8 repelling beads joined by 7 springs into a star with arms of 2, 2 and 3 springs

Classical beads a to h move in three dimensions. Each of the springs ab, bc, cd, cf, de, fg, gh has the energy r²/2, and each of the 28 pairs of beads adds 1/r, r being their distance. Springs can cross. Enclose the lowest energy E₀.

Bounds are rounded outwards (lower ones down, upper ones up), the best c down, and energies in other dimensions up. Gaps come from the printed bounds.

For any w > 0, 1/r ≥ m(w) − wr²/2 with m = (3/2)w^(1/3), and equality at w = 1/r³. Giving each pair a weight w leaves Σ m(w) plus a quadratic form in the positions, with the matrix Ω = L − L(w), where L is the springs' graph Laplacian and L(w) that of the weights. So Ω ⪰ 0 proves E₀ ≥ Σ m(w).

Equal weights. The degrees are 1, 2, 3, 2, 1, 2, 2, 1, and det(λ − L) = λ(λ − 2)(λ² − 3λ + 1)(λ⁴ − 9λ³ + 25λ² − 22λ + 4). Its lowest nonzero root, 0.2434, must cover the eigenvalue 8w of L(w), so w = 0.03042 (rounded down) and E₀ ≥ 13.11.

Paths. There are 7, 7, 7, 5, 2 pairs at graph distances D = 1, 2, 3, 4, 5. Try w = c/D³. By Cauchy–Schwarz a pair's r² is at most D times the sum of r² along a shortest path, so it loads each spring there by c/D², shared equally among such paths. The loads, divided by c, are
cf: 1 + 3/4 + 5/9 + 4/16 + 2/25 = 2.6356
bc cd: 1 + 3/4 + 4/9 + 3/16 + 1/25 = 2.4219
fg: 1 + 2/4 + 3/9 + 4/16 + 2/25 = 2.1633
ab de: 1 + 1/4 + 2/9 + 2/16 + 1/25 = 1.6372
gh: 1 + 1/4 + 1/9 + 2/16 + 2/25 = 1.5661
Loads up to 1 keep Ω ⪰ 0, so c ≈ 0.3794. The unrounded c gives m ≈ 1.0859, 0.5430, 0.3620, 0.2715, 0.2172 and E₀ ≥ 15.72. Testing Ω directly allows c = 0.4745, for 16.94.

Free weights. E is convex in the Gram matrix of the beads, so its minimum in 7 dimensions is easy to find, and its unrounded distances give the best w, here rounded down.
pairs | D | r | w | m
ab de | 1 | 1.162 | 0.637 | 1.2906
bc cd | 1 | 1.388 | 0.374 | 1.0807
cf | 1 | 1.448 | 0.329 | 1.0355
fg | 1 | 1.309 | 0.445 | 1.1452
gh | 1 | 1.141 | 0.672 | 1.3139
ac ce | 2 | 2.550 | 0.0603 | 0.5882
bd | 2 | 2.333 | 0.0787 | 0.6428
bf df | 2 | 2.490 | 0.0647 | 0.6022
cg | 2 | 2.757 | 0.0477 | 0.5440
fh | 2 | 2.450 | 0.0679 | 0.6119
ad be | 3 | 3.362 | 0.0263 | 0.4461
af ef | 3 | 3.556 | 0.0222 | 0.4216
bg dg | 3 | 3.698 | 0.0197 | 0.4051
ch | 3 | 3.898 | 0.0168 | 0.3842
ae | 4 | 4.266 | 0.0128 | 0.3509
ag eg | 4 | 4.670 | 0.00982 | 0.3212
bh dh | 4 | 4.795 | 0.00907 | 0.3128
ah eh | 5 | 5.709 | 0.00537 | 0.2627
Ω has the diagonal 0.226, 0.791, 1.738, 0.791, 0.226, 0.984, 0.776, 0.214, and exact elimination finds only the positive pivots 0.226, 0.208, 0.375, 0.435, 0.001, 0.152, 0.007. So E₀ ≥ 17.4908. Weights of 14 digits (<0.01 s) give 17.497725, and with the best of 150 descents in 3D,
17.497725 ≤ E₀ ≤ 17.497726.

Relative to the upper bound, the gap is 25% with equal weights, 10% with paths, 3.2% with the best c and under 0.0001% with free weights. The relaxed optimum spans 2 dimensions (numerically), with Σx² = 28.1, 11.8 along its principal axes. In a ground state the form ½ Σ Ω_ij x_i·x_j of the 14-digit weights can't exceed their gap, 1×10⁻⁶. Past its lowest 3, the eigenvalues of that Ω exceed 0.25, so the squared distances from a plane sum to at most 8×10⁻⁶. In 1D the best found is 20.358.